The size of the ground state of the smeared Cornell potential for charmonium, from energies alone

In the continuum in three dimensions, H = −0.625∇² + V(r), in GeV and GeV⁻¹, for two quarks of mass 1.6, with V(r) = −0.6 erf(2r)/r + 0.18r. Without its wavefunction, bound the ground state's kinetic energy ⟨T⟩, ⟨r²⟩, ⟨1/r⟩, the density at the origin, and the polarizability α, defined by the second-order shift −½αF² under a potential Fz. Each gap is relative to the middle of its interval.

Bounds are rounded outwards (lower ones down, upper ones up), and the least transition energy Δ is rounded down. Gaps and other percentages come from the printed numbers.

Validated node counts give 0.2722304 < E < 0.2722305 for the ground state, and put the lowest p level above 0.6999235. So every dipole transition costs at least Δ = 0.427693. The Thomas–Reiche–Kuhn sum Σ(Eₙ − E)|⟨n|z|0⟩|² = 0.625 then gives ⟨r²⟩ ≤ 1.875/Δ ≤ 4.3840 and ⟨T⟩ ≥ 3Δ/4 ≥ 0.32076 (Bertlmann–Martin).

For any f, the ground-state energy E(δ) of H + δf is concave in δ, with slope ⟨f⟩ at 0. So ⟨f⟩ lies between (E(δ) − E)/δ and (E − E(−δ))/δ, which need only lower bounds on E(±δ) and the upper bound on E. A numerical wavefunction was used to choose the size of δ, but any δ gives valid bounds.

For f = T, which changes the mass:
δ | E(δ) above | lower | E(−δ) above | upper | gap
0.1 | 0.30568 | 0.334 | 0.23544 | 0.368 | 9.7%
0.02 | 0.2791669 | 0.3468 | 0.2651613 | 0.3535 | 1.9%
0.004 | 0.2736281 | 0.3494 | 0.2708274 | 0.3508 | 0.40%

For f = r², H − δf is unbounded below, which gives no upper bound:
δ | E(δ) above | lower
0.01 | 0.31227 | 4.00
0.002 | 0.2806031 | 4.186
0.0004 | 0.2739217 | 4.228

For f = 1/r:
δ | E(δ) above | lower | E(−δ) above | upper | gap
0.05 | 0.308151 | 0.718 | 0.235319 | 0.739 | 2.9%
0.01 | 0.2794929 | 0.7262 | 0.2649283 | 0.7303 | 0.56%
0.002 | 0.2736861 | 0.72780 | 0.2707732 | 0.72865 | 0.12%

For f = V′ = 0.18 + 0.6 erf(2r)/r² − 2.4e^(−4r²)/(√π r):
δ | E(δ) above | lower | E(−δ) above | upper | gap
0.05 | 0.2963208 | 0.4818 | 0.2478143 | 0.4884 | 1.4%
0.01 | 0.2770745 | 0.4844 | 0.2673733 | 0.4858 | 0.29%
0.002 | 0.2732003 | 0.48490 | 0.2712600 | 0.48525 | 0.072%

From ⟨T⟩ ≤ 0.3508, Heisenberg's inequality gives ⟨r²⟩ ≥ 1.40625/⟨T⟩ ≥ 4.0086, and its Coulomb version gives ⟨1/r⟩ ≤ √(⟨T⟩/0.625) ≤ 0.74919. The first is exact for a Gaussian and the second for an exponential. At the uncertified true values, ⟨T⟩ ≈ 0.35009, ⟨r²⟩ ≈ 4.2391 and ⟨1/r⟩ ≈ 0.72823, these two inequalities miss by 5.2% and 2.8%, while the sum rule misses ⟨r²⟩ by 3.4% and ⟨T⟩ by 8.4%.

Altogether 4.228 ≤ ⟨r²⟩ ≤ 4.384. Since α = 2Σ|⟨n|z|0⟩|²/(Eₙ − E), Cauchy–Schwarz with the sum rule gives α ≥ ⟨r²⟩²/2.8125 ≥ 6.35 (Kirkwood), and replacing each denominator by Δ gives α ≤ 2⟨r²⟩/(3Δ) ≤ 6.84. By Schwinger's identity, |ψ(0)|² = ⟨V′⟩/(2.5π) is between 0.061739 and 0.061784.

The same steps for other parameters, each with its own small δ:
- V = −0.6 erf(0.5r)/r + 0.18r has Δ = 0.32985 and 0.2473 ≤ ⟨T⟩ ≤ 0.2528, so 5.562 ≤ ⟨r²⟩ ≤ 5.685, which miss the uncertified 5.6412 by 1.4% and 0.78%. Concavity gives ⟨r²⟩ ≥ 5.631, so 11.2 ≤ α ≤ 11.5.